Moment hierarchy for the spin-1/2 Heisenberg model on the frustrated bilayer square lattice, J = (1, 1, 1)

Spins 1/2 sit on the infinite frustrated bilayer square lattice. Its 2D cell has two sites (A1, A2), and A1(1,0) is A1 shifted by (1,0) cells. Each cell's nine bonds form three symmetry classes:
class 1, J₁ = 1: A1–A1(1,0), A1–A1(0,1), A2–A2(1,0), A2–A2(0,1) (in a layer, making separate nets)
class 2, J₂ = 1: A1–A2 (rungs, making dimers)
class 3, J₃ = 1: A1–A2(1,0), A1–A2(−1,0), A1–A2(0,1), A1–A2(0,−1) (diagonals between the layers, making separate nets)
H = Σ J Sᵢ·Sⱼ counts each bond once, with ħ = 1. Bound the ground-state energy per site, e.

Bounds and proved ranges are rounded outwards (lower ends down, upper ends up), and a tiny safety margin can shift even round values. Gaps and percentages come from the printed numbers.

Let c₁, c₂, c₃ be the means of ⟨S·S⟩ over each class. Then e = 2c₁ + 0.5 c₂ + 2c₃. Squares give a first bound. Their four-spin terms cancel by S×S = iS, and an unbonded pair is given its extreme S·S.
Let S be A1's spin, and L₁ the sum over A1(1,0), A1(−1,0), A1(0,1), A1(0,−1), L₂ the spin of A2 and L₃ the sum over A2(1,0), A2(−1,0), A2(0,1), A2(0,−1). For U = −1.5 S − 0.2 L₁ − 0.5 L₂ − 0.2 L₃ + iS×(0.4 L₁ + L₂ + 0.4 L₃) and V = 0.7 + S·(0.4 L₁ + L₂ + 0.4 L₃),
  0 ≤ U†·U + V² = 2.1775 + 2.04 S·L₁ + 3.9 S·L₂ + 2.04 S·L₃ + 0.16 L₁² + 0.8 L₁·L₂ + 0.32 L₁·L₃ + L₂² + 0.8 L₂·L₃ + 0.16 L₃².
On average S·L₁ = 4c₁, S·L₂ = c₂, S·L₃ = 4c₃, L₁² ≤ 6, L₁·L₂ = 4c₃, L₁·L₃ ≤ 3 + 4c₂, L₂² = 0.75, L₂·L₃ = 4c₁ and L₃² ≤ 6, so 11.36 c₁ + 5.18 c₂ + 11.36 c₃ ≥ −5.8075.
Multiplying by 0.1761 gives e ≥ −1.02271 + R, with the remainder R = −0.0005 c₁ − 0.4122 c₂ − 0.0005 c₃ (rounded away from zero). Since c₁ ≤ 1/4, c₂ ≤ 1/4 and c₃ ≤ 1/4, R ≥ −0.1033. So e ≥ −1.1261.

Any state bounds e from above. These repeat a unit along the given cell vectors, perhaps with commuting or disjoint gates on top, so that interval arithmetic can evaluate them on the infinite lattice.
optimized unit | repeated by | e ≤
four unentangled spins | (1,1) (1,−1) | −0.875 + 10⁻⁶
four spins with 18 commuting gates exp(−iθSᶻSᶻ), one a bond, in local axes | (1,1) (1,−1) | −1.0074
one 16-site cluster | (2,2) (2,−2) | −0.9691
one 16-site cluster joined by four 4-site gates | (2,2) (2,−2) | −1.0099

The matrix ⟨P†Q⟩ over any list of operators is positive semidefinite in every state. A ground state averaged over symmetries keeps its energy, so entries can be equated under translations and 16 point operations, and many vanish or coincide by spin symmetries and time reversal. Optimizing over the remaining entries, or moments, is a semidefinite program, whose dual certificate is verified in interval arithmetic. The list is centred on A1, with 1 included, and reach is the sum of an operator's sites' distances from the centre, in bonds. For example, with A1, A1(1,0), A2 as sites 0 to 2, the matrix's real part, summed over components, includes
P \ Q | S₀ | S₁ | S₂ | iS₀×S₁ | iS₀×S₂
S₀ | 3/4 | c₁ | c₂ | −c₁ | −c₂
S₁ | c₁ | 3/4 | c₃ | c₁ | 0
S₂ | c₂ | c₃ | 3/4 | 0 | c₂
iS₀×S₁ | −c₁ | c₁ | 0 | 3/8 − (1/2)c₁ | (1/2)c₃
iS₀×S₂ | −c₂ | 0 | c₂ | (1/2)c₃ | 3/8 − (1/2)c₂

rung | operators added (how many) | moments | e ≥ | relative gap to −1.0099 | uncertified c₁, c₂, c₃ | seconds
1 | Sᵢ to reach 1 (10) | 7 | −2.6251 | 160% | −0.75, 0.75, −0.75 | <0.1
2 | Sᵢ to reach 3 (50) | 31 | −2.6251 | 160% | −0.75, 0.75, −0.75 | <0.1
3 | Sᵢ·Sⱼ on bonds to reach 6 (169) | 258 | −1.4198 | 41% | −0.39, 0.25, −0.39 | 0.3
4 | Sᵢ×Sⱼ on bonds to reach 4 (77) | 430 | −1.0923 | 8.2% | −0.30, 0.25, −0.30 | 0.5
5 | rank-2 SᵢSⱼ on bonds to reach 4 (77) | 430 | −1.0922 | 8.1% | −0.30, 0.25, −0.30 | 0.7
6 | products of spins two steps apart to reach 2 (120) | 964 | −1.0715 | 6.1% | −0.30, 0.25, −0.30 | 2
7 | three-spin products to reach 2 (144) | 1074 | −1.0703 | 6.0% | −0.30, 0.25, −0.30 | 3
8 | Sᵢ to reach 6 (170); Sᵢ·Sⱼ on bonds to reach 8 (297); Sᵢ×Sⱼ on bonds to reach 6 (169); rank-2 SᵢSⱼ on bonds to reach 10 (461); products of spins two steps apart to reach 3 (168) | 5407 | −1.0584 | 4.8% | −0.30, 0.25, −0.30 | 98
Rank 2 is the symmetric traceless part of the tensor product, and pairs two steps apart get all three products. Three-spin products live on connected triples, as Sᵢ(Sⱼ·Sₖ) and Sᵢ·(Sⱼ×Sₖ). The levels of a four-arm star require 4c₁ ≥ −1.5, but rungs 1, 2 and 3 have −3.00, −3.00 and −1.56. Rung 4 has −1.20.

Starting from rung 7's −1.0703, each group of operators is either dropped or extended by one shell, and the extensions' gains were used to choose rung 8:
operators | e ≥ if dropped | next reach (how many) | moments | e ≥ if extended
Sᵢ | −1.0891 | 4 (82) | 1458 | −1.0649
Sᵢ·Sⱼ on bonds | −1.0713 | 7 (281) | 1380 | −1.0703
Sᵢ×Sⱼ on bonds | −1.0780 | 5 (157) | 1530 | −1.0648
rank-2 SᵢSⱼ on bonds | −1.0703 | 5 (157) | 1530 | −1.0703
products of spins two steps apart | −1.0803 | 3 (168) | 1095 | −1.0701
three-spin products | −1.0715 | not run | – | –
Dropping Sᵢ costs most, 0.0188 or 31% of that rung's gap. Adding Sᵢ·Sⱼ on bonds gained 1.2053 at first, but only 0.001 of that is lost by dropping them now.

Rung 8 raises the −1.1261 worked out above to −1.0584, with a separate certificate that isn't printed. So −1.0584 ≤ e ≤ −1.0099, which is 0.1349 to 0.1834 below the unentangled state's −0.875. Diagonalizing 20 sites with periods (3,−1) (1,3) gives an uncertified −1.1029, which the lower bound rules out for the infinite lattice. Minimizing and maximizing a mean under rung 7 and e ≤ −1.0099 bounds it too.
symmetry-averaged mean | rung 8, uncertified | best trial state | proved range
c₁ | −0.296 | −0.284 | −0.339 to −0.217
c₂ | 0.250 | 0.250 | ≥ 0.163
c₃ | −0.296 | −0.284 | −0.339 to −0.217
S·S on A1–A1(1,1) (2 steps) | 0.228 | not run | ≥ 0.169
S·S on A1–A2(1,1) (2 steps) | 0.228 | not run | ≥ 0.169
S·S on A1–A1(2,1) (3 steps) | −0.213 | not run | −0.302 to −0.101
S·S on A1–A2(2,1) (3 steps) | −0.213 | not run | not run
S·S on A1–A1(2,2) (4 steps) | 0.205 | not run | not run

At other values of the spin S, rung 7 and a state with commuting gates, its repeating unit and angles chosen afresh for each row, give these bounds, beside the rung's uncertified means, all divided by S²:
S | e/S² ≥ | e/S² ≤ | relative gap | c₁ | c₂ | c₃ | S·S on A1–A1(1,1)
1 | −3.8801 | −3.7576 | 3.3% | −1.09 | 1.00 | −1.09 | 0.96
3/2 | −3.7510 | −3.6700 | 2.2% | −1.06 | 1.00 | −1.06 | 0.98
2 | −3.6873 | −3.6269 | 1.7% | −1.05 | 1.00 | −1.05 | 0.98
5/2 | −3.6495 | −3.6012 | 1.3% | −1.04 | 1.00 | −1.04 | 0.99
3 | −3.6243 | −3.5841 | 1.1% | −1.03 | 1.00 | −1.03 | 0.99